Local energies for the spin-1/2 XXZ model on a wheel with seven spokes

The bonds ⟨ij⟩ are 1–2, 1–7, 1–8, 2–3, 2–8, 3–4, 3–8, 4–5, 4–8, 5–6, 5–8, 6–7, 6–8, 7–8. H = Σ J [Δ SᵢᶻSⱼᶻ − SᵢˣSⱼˣ − SᵢʸSⱼʸ], in the sector whose total Sᶻ is N below its maximum. Enclose the lowest eigenvalue E₀ for
  N = 3; J = 4; Δ = 1

Bounds are rounded outwards (lower ones down, upper ones up). Percentages come from the rounded numbers as printed.

No off-diagonal element is positive, so by Perron–Frobenius some ground state is nonnegative and has every symmetry. Up to the site permutations (1 2 3 4 5 6 7) and (1 2)(3 7)(4 6), the amplitudes (with their weights) are ψ₁ on ↓↓↓↑↑↑↑↑ (7), ψ₂ on ↓↓↑↓↑↑↑↑ (14), ψ₃ on ↓↓↑↑↓↑↑↑ (7), ψ₄ on ↓↓↑↑↑↑↑↓ (7), ψ₅ on ↓↑↓↑↓↑↑↑ (7), ψ₆ on ↓↑↓↑↑↑↑↓ (7), ψ₇ on ↓↑↑↓↑↑↑↓ (7). The weight w counts the configurations that share an amplitude. H is symmetric for the squared norm Σ wψ², and ⟨H⟩ = Σ wψ(Hψ)/Σ wψ². On the amplitudes, H acts as
  (Hψ)₁ = 4ψ₁ − 4ψ₂ − 4ψ₄ − 2ψ₆
  (Hψ)₂ = −2ψ₁ − 2ψ₂ − 2ψ₃ − 2ψ₄ − 2ψ₅ − 2ψ₆ − 2ψ₇
  (Hψ)₃ = −4ψ₂ − 2ψ₄ − 4ψ₅ − 4ψ₇
  (Hψ)₄ = −4ψ₁ − 4ψ₂ − 2ψ₃ − 4ψ₆
  (Hψ)₅ = −4ψ₂ − 4ψ₃ − 8ψ₅ − 4ψ₆ − 2ψ₇
  (Hψ)₆ = −2ψ₁ − 4ψ₂ − 4ψ₄ − 4ψ₅ − 4ψ₆ − 4ψ₇
  (Hψ)₇ = −4ψ₂ − 4ψ₃ − 2ψ₅ − 4ψ₆ − 8ψ₇
The row sums are −6, −14, −14, −14, −22, −22, −22, so E₀ ≥ −22 (Gershgorin).

For any positive ψ, the lowest level is a weighted average of the entry-by-entry ratios Hψ/ψ, as the overlap of ψ with that nonnegative ground state shows. So the least ratio is a lower bound (Barta), while ⟨H⟩ is an upper bound. ψ = (1, 2, 2, 2, 3, 3, 3) gives Hψ = (−18, −32, −36, −28, −58, −54, −58), with ratios of about −18, −16, −18, −14, −19.33, −18, −19.33. The least gives E₀ ≥ −58/3 ≥ −19.3334, and ⟨H⟩ = (−126 − 896 − 504 − 392 − 1218 − 1134 − 1218)/(7 + 56 + 28 + 28 + 63 + 63 + 63) = −196/11 ≤ −17.8181.

ψ = (5, 10, 12, 9, 19, 17, 19) gives Hψ = (−90, −182, −210, −152, −346, −306, −346), with ratios of about −18, −18.2, −17.5, −16.89, −18.21, −18, −18.21. The least gives E₀ ≥ −346/19 ≥ −18.2106, and ⟨H⟩ = (−3150 − 25480 − 17640 − 9576 − 46018 − 36414 − 46018)/(175 + 1400 + 1008 + 567 + 2527 + 2023 + 2527) = −8776/487 ≤ −18.0205.

ψ = (16, 31, 36, 26, 59, 52, 59) gives Hψ = (−268, −558, −648, −468, −1066, −940, −1066), with ratios of about −16.75, −18, −18, −18, −18.07, −18.08, −18.07. The least gives E₀ ≥ −235/13 ≥ −18.0770, and ⟨H⟩ = (−30016 − 242172 − 163296 − 85176 − 440258 − 342160 − 440258)/(1792 + 13454 + 9072 + 4732 + 24367 + 18928 + 24367) ≤ −18.0260.

Hence −18.0770 ≤ E₀ ≤ −18.0260, a gap of 0.36% of the trial energy's depth below the best unsymmetrized configuration (at −4). Numerically (uncertified) E₀ ≈ −18.0277, so the lower bound has 97% of the slack.